Single positivity conditions for spinless fermions on a graph of five sites and seven bonds

The c are fermion operators, and n = c†c. There are N particles. Enclose the lowest eigenvalue E₀ of
  (a) H = 2n₁n₂ + 2n₁n₃ + 2n₁n₄ + 2n₂n₃ + 2n₂n₄ + 2n₃n₄ + 2n₄n₅ − (c†₁c₂ + c†₁c₃ + c†₁c₄ + c†₂c₃ + c†₂c₄ + c†₃c₄ + c†₄c₅ + h.c.); N = 2
  (b) H = 8n₁n₂ + 8n₁n₃ + 2n₁n₄ + 8n₂n₃ + 2n₂n₄ + 2n₃n₄ + 2n₄n₅ − (c†₁c₂ + c†₁c₃ − c†₁c₄ + c†₂c₃ − c†₂c₄ − c†₃c₄ − c†₄c₅ + h.c.); N = 2

Bounds are rounded outwards (lower ones down, upper ones up). Percentages come from the rounded numbers as printed.

(a) H is unchanged by complex conjugation and the site permutations (1 2 3) and (1 2). Average the ground state over the group that these generate, and write ≃ between operators that then have equal means. Then H ≃ −6c†₁c₂ − 6c†₁c₄ − 2c†₄c₅ + 6n₁n₂ + 6n₁n₄ + 2n₄n₅. The aim is to write this as a constant plus positive multiples of operators P with ⟨P⟩ ≥ 0. Below, |A|² is A†A. The standard conditions D, Q and G are A†A for A made of cc, c†c† and c†c, while T1 and T2 are A†A + AA† for ccc and c†cc.

With inequalities on single sites and bonds, the operators are
  P₁ = 2 − Σn ≃ 2 − 3n₁ − n₄ − n₅ (mean 0)
  P₂ = n₁n₂ (D)
  P₃ = |n₁(1 − n₂) − c†₁c₂|² = n₁ + n₂ − 2n₁n₂ − (c†₁c₂ + h.c.) ≃ 2n₁ − 2c†₁c₂ − 2n₁n₂
  P₄ = n₁n₄ (D)
  P₅ = (1 − n₁)(1 − n₄) = 1 − n₁ − n₄ + n₁n₄ (Q)
  P₆ = |n₁(1 − n₄) − c†₁c₄|² = n₁ + n₄ − 2n₁n₄ − (c†₁c₄ + h.c.) ≃ n₁ + n₄ − 2c†₁c₄ − 2n₁n₄
  P₇ = n₄n₅ (D)
  P₈ = |n₄(1 − n₅) − 2c†₄c₅|² = n₄ + 4n₅ − 5n₄n₅ − (2c†₄c₅ + h.c.) ≃ n₄ + 4n₅ − 4c†₄c₅ − 5n₄n₅
  P₉ = |n₄(1 − n₅) − 3c†₄c₅|² = n₄ + 9n₅ − 10n₄n₅ − (3c†₄c₅ + h.c.) ≃ n₄ + 9n₅ − 6c†₄c₅ − 10n₄n₅
Then 11H ≃ 31P₁ + 132P₂ + 33P₃ + 126P₄ + 6P₅ + 33P₆ + 57P₇ + P₈ + 3P₉ − 68, so E₀ ≥ −68/11 ≥ −6.1819.

Allowing triangles and tetrahedra too, the new operators are
  P₁₀ = Σn − 2 ≃ −2 + 3n₁ + n₄ + n₅ (mean 0)
  P₁₁ = |n₁(1 − n₄) − 2c†₁c₄|² = n₁ + 4n₄ − 5n₁n₄ − (2c†₁c₄ + h.c.) ≃ n₁ + 4n₄ − 4c†₁c₄ − 5n₁n₄
  P₁₂ = (1 − n₄)(1 − n₅) = 1 − n₄ − n₅ + n₄n₅ (Q)
  P₁₃ = |3n₄(1 − n₅) − c†₄c₅|² = 9n₄ + n₅ − 10n₄n₅ − (3c†₄c₅ + h.c.) ≃ 9n₄ + n₅ − 6c†₄c₅ − 10n₄n₅
  P₁₄ = |c†₁ + c†₂ + c†₃ + c†₄|² = 4 − n₁ − n₂ − n₃ − n₄ − (c†₁c₂ + c†₁c₃ + c†₁c₄ + c†₂c₃ + c†₂c₄ + c†₃c₄ + h.c.) ≃ 4 − 3n₁ − n₄ − 6c†₁c₂ − 6c†₁c₄
  P₁₅ = (n₁ + n₂ + n₃ + n₄ − 1)(n₁ + n₂ + n₃ + n₄ − 2) = 2 − 2n₁ − 2n₂ − 2n₃ − 2n₄ + 2n₁n₂ + 2n₁n₃ + 2n₁n₄ + 2n₂n₃ + 2n₂n₄ + 2n₃n₄ ≃ 2 − 6n₁ − 2n₄ + 6n₁n₂ + 6n₁n₄ (consecutive integers)
Then 30H ≃ 6P₃ + 3P₄ + 63P₇ + 87P₁₀ + 3P₁₁ + 97P₁₂ + 10P₁₃ + 28P₁₄ + 32P₁₅ − 99, so E₀ ≥ −33/10 = −3.3.

For an upper bound, take the state (unnormalized; a ket lists its sites' occupations, and its own creation operators stand in the order of those sites):
  |10010⟩ + 3|10001⟩ + |01010⟩ + 3|01001⟩ + |00110⟩ + 3|00101⟩ + 2|00011⟩ on sites 1, 2, 3, 4 and 5, with ⟨c†₁c₂⟩ = ⟨c†₁c₃⟩ = ⟨c†₂c₃⟩ = 5/17, ⟨c†₁c₄⟩ = ⟨c†₂c₄⟩ = ⟨c†₃c₄⟩ = 3/17, ⟨c†₄c₅⟩ = 9/34, ⟨n₁n₂⟩ = ⟨n₁n₃⟩ = ⟨n₂n₃⟩ = 0, ⟨n₁n₄⟩ = ⟨n₂n₄⟩ = ⟨n₃n₄⟩ = 1/34, ⟨n₄n₅⟩ = 2/17
This gives −6·(5/17) − 6·(3/17) − 2·(9/34) = −57/17 from the hopping and 6·(1/34) + 2·(2/17) = 7/17 from the interaction. So ⟨H⟩ = −50/17 ≤ −2.9411.

Hence −3.3 ≤ E₀ ≤ −2.9411, a gap of 11% of the energy that the trial state gains by hopping (3.353). Numerically (uncertified) E₀ ≈ −2.9460, so the lower bound has 99% of the slack.

(b) Average as before. Then H ≃ −6c†₁c₂ + 6c†₁c₄ + 2c†₄c₅ + 24n₁n₂ + 6n₁n₄ + 2n₄n₅.

With inequalities on single sites and bonds, the operators are
  P₁ = 2 − Σn ≃ 2 − 3n₁ − n₄ − n₅ (mean 0)
  P₂ = n₁n₂ (D)
  P₃ = |n₁(1 − n₂) − c†₁c₂|² = n₁ + n₂ − 2n₁n₂ − (c†₁c₂ + h.c.) ≃ 2n₁ − 2c†₁c₂ − 2n₁n₂
  P₄ = n₁n₄ (D)
  P₅ = (1 − n₁)(1 − n₄) = 1 − n₁ − n₄ + n₁n₄ (Q)
  P₆ = |n₁(1 − n₄) + c†₁c₄|² = n₁ + n₄ − 2n₁n₄ + (c†₁c₄ + h.c.) ≃ n₁ + n₄ + 2c†₁c₄ − 2n₁n₄
  P₇ = n₄n₅ (D)
  P₈ = |n₄(1 − n₅) + 2c†₄c₅|² = n₄ + 4n₅ − 5n₄n₅ + (2c†₄c₅ + h.c.) ≃ n₄ + 4n₅ + 4c†₄c₅ − 5n₄n₅
  P₉ = |n₄(1 − n₅) + 3c†₄c₅|² = n₄ + 9n₅ − 10n₄n₅ + (3c†₄c₅ + h.c.) ≃ n₄ + 9n₅ + 6c†₄c₅ − 10n₄n₅
Then 11H ≃ 31P₁ + 330P₂ + 33P₃ + 126P₄ + 6P₅ + 33P₆ + 57P₇ + P₈ + 3P₉ − 68, so E₀ ≥ −68/11 ≥ −6.1819.

Allowing triangles and tetrahedra too, the new operators are
  P₁₀ = Σn − 2 ≃ −2 + 3n₁ + n₄ + n₅ (mean 0)
  P₁₁ = |n₁(1 − n₄) + 2c†₁c₄|² = n₁ + 4n₄ − 5n₁n₄ + (2c†₁c₄ + h.c.) ≃ n₁ + 4n₄ + 4c†₁c₄ − 5n₁n₄
  P₁₂ = (1 − n₄)(1 − n₅) = 1 − n₄ − n₅ + n₄n₅ (Q)
  P₁₃ = |3n₄(1 − n₅) + c†₄c₅|² = 9n₄ + n₅ − 10n₄n₅ + (3c†₄c₅ + h.c.) ≃ 9n₄ + n₅ + 6c†₄c₅ − 10n₄n₅
  P₁₄ = |c†₁ + c†₂ + c†₃|² = 3 − n₁ − n₂ − n₃ − (c†₁c₂ + c†₁c₃ + c†₂c₃ + h.c.) ≃ 3 − 3n₁ − 6c†₁c₂
  P₁₅ = |c†₁ + c†₂ + c†₃ − c†₄|² = 4 − n₁ − n₂ − n₃ − n₄ − (c†₁c₂ + c†₁c₃ − c†₁c₄ + c†₂c₃ − c†₂c₄ − c†₃c₄ + h.c.) ≃ 4 − 3n₁ − n₄ − 6c†₁c₂ + 6c†₁c₄
  P₁₆ = (n₁ + n₂ + n₃ + n₄ − 1)(n₁ + n₂ + n₃ + n₄ − 2) = 2 − 2n₁ − 2n₂ − 2n₃ − 2n₄ + 2n₁n₂ + 2n₁n₃ + 2n₁n₄ + 2n₂n₃ + 2n₂n₄ + 2n₃n₄ ≃ 2 − 6n₁ − 2n₄ + 6n₁n₂ + 6n₁n₄ (consecutive integers)
Then 54H ≃ 942P₂ + 100P₇ + 170P₁₀ + 6P₁₁ + 188P₁₂ + 18P₁₃ + 4P₁₄ + 50P₁₅ + 59P₁₆ − 178, so E₀ ≥ −89/27 ≥ −3.2963.

For an upper bound, take the state:
  |10010⟩ − 3|10001⟩ + |01010⟩ − 3|01001⟩ + |00110⟩ − 3|00101⟩ + 2|00011⟩ on sites 1, 2, 3, 4 and 5, with ⟨c†₁c₂⟩ = ⟨c†₁c₃⟩ = ⟨c†₂c₃⟩ = 5/17, ⟨c†₁c₄⟩ = ⟨c†₂c₄⟩ = ⟨c†₃c₄⟩ = −3/17, ⟨c†₄c₅⟩ = −9/34, ⟨n₁n₂⟩ = ⟨n₁n₃⟩ = ⟨n₂n₃⟩ = 0, ⟨n₁n₄⟩ = ⟨n₂n₄⟩ = ⟨n₃n₄⟩ = 1/34, ⟨n₄n₅⟩ = 2/17
This gives −6·(5/17) + 6·(−3/17) + 2·(−9/34) = −57/17 from the hopping and 6·(1/34) + 2·(2/17) = 7/17 from the interaction. So ⟨H⟩ = −50/17 ≤ −2.9411.

Hence −3.2963 ≤ E₀ ≤ −2.9411, a gap of 11% of the energy that the trial state gains by hopping (3.353). Numerically E₀ ≈ −2.9460, so the lower bound has 99% of the slack.